Weighted clusters for the SU(4) Heisenberg model on a bond-depleted square lattice, J = (1, 1, 1)

SU(4) spins, each with four colours, sit on an infinite square lattice with 1/6 of its bonds removed. Its 2D cell has three sites (A1, A2, B), and A1(1,0) is A1 shifted by (1,0) cells. Each cell's five bonds form three symmetry classes:
class 1, J₁ = 1: A1–A1(1,0), A2–A2(1,0) (making chains)
class 2, J₂ = 1: A1–A2(0,1) (making dimers)
class 3, J₃ = 1: A1–B, A2–B (making three-site paths)
H = Σ J Pᵢⱼ counts each bond once. Pᵢⱼ swaps two sites' colours. Bound the ground-state energy per site, e.

Bounds are rounded outwards (lower ones down, upper ones up), and a tiny safety margin can shift even round values. Unless stated otherwise, gaps and percentages come from the printed numbers.

Let p₁, p₂, p₃ be the means of ⟨P⟩ over each class. Then e = (2/3)p₁ + (1/3)p₂ + (2/3)p₃. The contents of Young diagrams with at most four rows show p₃ ≥ −1 on a bond and 2p₁ + p₂ + p₃ ≥ −3 on a four-arm star (A1, B, A1(1,0), A1(−1,0), A2(0,1)). Multiplying by 1/3 and 1/3 and summing gives e ≥ −1.3334.

Any state bounds e from above. These repeat a unit along the given cell vectors, perhaps with commuting or disjoint gates on top, so that interval arithmetic can evaluate them on the infinite lattice.
optimized unit | repeated by | e ≤
six unentangled spins | (2,0) (0,1) | 10⁻⁶
three 8-site clusters | (5,−1) (3,1) | −0.6518
three 8-site clusters joined by nine 2-site gates | (5,−1) (3,1) | −0.7209

For Anderson's cluster bound, spread one cell's total couplings, 2 for p₁, 1 for p₂ and 2 for p₃, over the matching terms in a cluster, to make an operator W. Averaged over its symmetry copies, ⟨W⟩ = 3e in the ground state, so e ≥ λ/3 for its lowest eigenvalue λ. The weights can be tuned, and other terms added with weights that cancel over equivalent places, since neither changes that average. These are three of 20 clusters tried with tuned weights, each the best trade-off of bound and simplicity in its size range:
I, A1 with its four neighbours and two further sites: A1, A2(0,1), B, A2, B(0,1), A1(1,0), A1(−1,0)
II, A1 with its four neighbours and four further sites: A1, A2(0,1), B, A2, B(0,1), A1(1,0), A1(−1,0), B(1,0), B(−1,0)
III, A1 with its four neighbours and five further sites: A1, A2(0,1), B, A2, A1(1,0), A1(−1,0), A2(1,1), A2(−1,1), B(1,0), B(−1,0)

The table has certified lower bounds on e, with the number of free weights in brackets. The gap is from a row's best bound to the best trial state's energy, relative to 1.1376, that state's depth below the infinite-temperature energy 5/12.
cluster | sites | bonds by class | equal weights | tuned weights | added pair terms | added three-site terms | gap | seconds
I | 7 | 2+1+3 | −1.2813 | −1.1941 (2) | −1.1940 (3) | −1.1891 (5) | 41% | 0.6
II | 9 | 2+1+5 | −1.1985 | −1.1206 (3) | −1.0988 (7) | not run | 33% | 2
III | 10 | 4+3+4 | −1.1738 | −1.0704 (4) | −1.0523 (10) | not run | 29% | 6
On III, tuned weights close 23% of the gap from −1.1738 and added pair terms 4.0%.

Number the sites of III from 1 to 10. Each row's terms share its weight evenly.
for | terms | equal weight | mean in a ground state of that W | tuned weight
p₁ | 1–5, 1–6 | 1 | −0.531 | 1.65
p₁ | 2–7, 2–8 | 1 | −0.884 | 0.35
p₂ | 1–2 | 1/3 | 0.133 | 0.65
p₂ | 5–7, 6–8 | 2/3 | −0.597 | 0.35
p₃ | 1–3 | 0.5 | −0.671 | 0.88
p₃ | 3–4 | 0.5 | −0.952 | 0.42
p₃ | 5–9, 6–10 | 1 | −0.941 | 0.7
Equal weights let p₂ be −0.597 on 5–7 but 0.133 on the equivalent 1–2. Tuning gives these two terms the weights 0.18 and 0.65, and both means become −0.516 in a mixture of the tuned W's lowest states. For the Young diagrams [4,2,2,2], [3,3,2,2], [3,3,3,1], [4,3,2,1], [4,4,1,1], W's lowest levels are −3.2111, −3.2108, −3.2063, −3.2019, −3.0405, and no other sector goes below the least of them. With these rounded weights, interval Cholesky factorization proves W ≥ −3.2111, so e ≥ −1.0704.

That optimum still tells apart operators that the lattice makes equivalent. Added terms equalize the sets (a), (b) and (c) in turn, each the best of up to four tried, using four of the six further free weights.
set | added terms | mean just before its turn | weight
(a) | P on 1–9, 1–10 | 0.094 | 0.26
(a) | P on 3–5, 3–6 | −0.199 | −0.28
(a) | P on 4–9, 4–10 | 0.307 | 0.02
(b) | P on 1–7, 1–8 | 0.242 | 0.1
(b) | P on 2–5, 2–6 | 0.017 | −0.1
(c) | P on 2–9, 2–10 | 0.525 | 0.08
(c) | P on 3–7, 3–8 | 0.443 | −0.08
The seven earlier weights are now 1.61, 0.39, 0.71, 0.29, 1.36, 0.31, 0.33. With this rounding, W ≥ −3.1578, so e ≥ −1.0526, a gain of 0.0178. With unrounded weights, the three steps bring 71%, 23% and 6% of the gain. The table's −1.0523 comes from a separate certificate, with all ten free weights tuned to seven decimals.

The best lower bound is the table's entry for III with added pair terms, whose certificate isn't printed. So −1.0523 ≤ e ≤ −0.7209, which is 0.7209 to 1.0523 below the unentangled state's 0.
uncertified mean | optimum of cluster III | best trial state | difference × coefficient in e
p₁ | −0.5406 | −0.3127 | 0.1519
p₂ | −0.5482 | −0.4664 | 0.0273
p₃ | −0.7636 | −0.5355 | 0.1521
The last column adds up to 0.3313, which differs from cluster III's gap of 0.3314 owing to rounding.

Retuning cluster I, without added terms, at other values of J₃ gives these bounds, beside its uncertified means:
J₃ | e ≥ | p₁ | p₂ | p₃
0.25 | −0.9753 | −0.99 | −0.96 | 0.04
0.5 | −1.0001 | −1.00 | −0.50 | −0.50
0.75 | −1.0901 | −0.96 | −0.47 | −0.58
1.25 | −1.3105 | −0.85 | −0.41 | −0.73
1.5 | −1.4362 | −0.81 | −0.34 | −0.78
2 | −1.7103 | −0.75 | −0.24 | −0.85
Used as a trial state at another J₃, the original ground state has energy e + ((2/3)p₃)(J₃ − 1), which can't be below that row's bound. Since e ≤ −0.7209, J₃ = 0.25 gives p₃ ≤ (−0.9753 + 0.7209)/(−0.5) ≤ 0.509.